Periodic minorants for the fluxonium potential 4φ² − 6 cos φ

A Josephson junction shunted by an inductor, at zero flux, has H = 4n² + V in units of its charging energy, with V = 4φ² − 6 cos φ. Here n = −i d/dφ, and φ runs over the whole line. Bound the two lowest levels, E₀ and E₁.

Bounds, including those on π² and E₁ − E₀, are rounded outwards (lower ones down, upper ones up). Gaps come from the printed numbers.

Replacing the cosine by −6 leaves an oscillator of frequency 8, so E₀ ≥ −2.00 and E₁ ≥ 6.00. To do better, take a whole number M, put z = cos(φ/M), and keep the first J of the positive terms in φ² = M²[2(1 − z) + (1/3)(1 − z)² + (4/45)(1 − z)³ + …], for |φ| ≤ πM. Neumann cuts at ±πM only lower the levels, so in each parity the lesser of the inner level and the least V outside is a lower bound. With M = 1, V > 33.2 outside, as π² > 9.8, and J = 1 gives V ≥ −14z + 8 inside. The inner problem's lowest even and odd states ψ have the sign of a factor G, so μₜ = ∫zᵗGψ dφ are moments of a positive measure (Handy and Bessis). Write (H − E)Gh(z) = GR, with primes for d/dz. Then ∫GRψ dφ = 0 is their recursion.
For E₀, with G = 1 and μ₀ = 1:
  R = (4z² − 4)h″ + 4zh′ + (−14z + 8 − E)h
  −14μₜ₊₁ + [4(t² + 2) − E]μₜ − 4t(t − 1)μₜ₋₂ = 0
  μ₁ = (8 − E)/14
  μ₂ = (96 − 20E + E²)/196
  μ₃ = (736 − 576E + 44E² − E³)/2744
At E = −1.2,
  h = z³ + 3z² + 4z + 2.8
  h′ = 3z² + 6z + 4
  h″ = 6z + 6
  R = −14z⁴ + 3.2z³ + 19.6z² − 10.4z + 1.76
R is positive for −1 < z < 1. As h > 0 too, the local energy E + R/h exceeds E, and E₀ > −1.2 (Barta).
For E₁, with G = sin(φ/2) and μ₀ = 1:
  R = (4z² − 4)h″ + (8z + 4)h′ + (−14z + 9 − E)h
  −14μₜ₊₁ + [(4t² + 4t + 9) − E]μₜ + 4tμₜ₋₁ − 4t(t − 1)μₜ₋₂ = 0
  μ₁ = (9 − E)/14
  μ₂ = (209 − 26E + E²)/196
  μ₃ = (6337 − 1179E + 59E² − E³)/2744
At E = 8,
  h = z³ + 3.5z² + 6z + 4.2
  h′ = 3z² + 7z + 6
  h″ = 6z + 7
  R = −14z⁴ + 15.5z² − 0.8z + 0.2
R is positive for −1 < z < 1, with minimum 0.19 at z ≈ 0.0258. Also h > 0, so E₁ > 8.

The table has the best bounds found for other M and J too, each with an exactly checked h. Diagonalization guides the choice of M, E and the highest moment, and the times leave out the lower orders run first. The gap is from E₀'s lower bound to its best upper bound, which is given below, relative to E₁ − E₀ ≈ 10.2.

M | J | highest moment in either parity | E₀ ≥ | E₁ ≥ | gap | seconds
1 | 1 | 8 | −0.98 | 8.43 | 0.016 | 0.2
1 | 2 | 8 | −0.850 | 9.07 | 0.0036 | 0.1
2 | 1 | 12 | −0.854 | 9.13 | 0.0040 | 0.2
2 | 3 | 16 | −0.81398 | 9.3461 | 2.7×10⁻⁵ | 0.3
3 | 4 | 24 | −0.8137110 | 9.348742 | 2.1×10⁻⁷ | 0.6
4 | 8 | 32 | −0.81370881418 | 9.3487644474 | 5.7×10⁻¹¹ | 2

For M = 2 and J = 3 the potential is (−64z³ − 108z² − 2112z + 2014)/45. Moments up to z⁴, z⁸, z¹² and z¹⁶ give E₀ ≥ −5.6, −0.95, −0.81428 and −0.81398.

From above, a Gaussian of variance v, and φ times it, have the energies
  1/v + 4v − 6 exp(−0.5v)
  3/v + 12v − 6(1 − v) exp(−0.5v)

oscillator states of each parity | v | E₀ ≤ | E₁ ≤
1 | 0.5 | −0.67 | 9.67
4 | 0.5 | −0.813694 | 9.348841
12 | 0.5 | −0.81370881360 | 9.3487644568
45 | 0.2 | −0.8137088131 | 9.3487644573

So the best bounds put the transition energy E₁ − E₀ in [10.16247326100, 10.16247327098].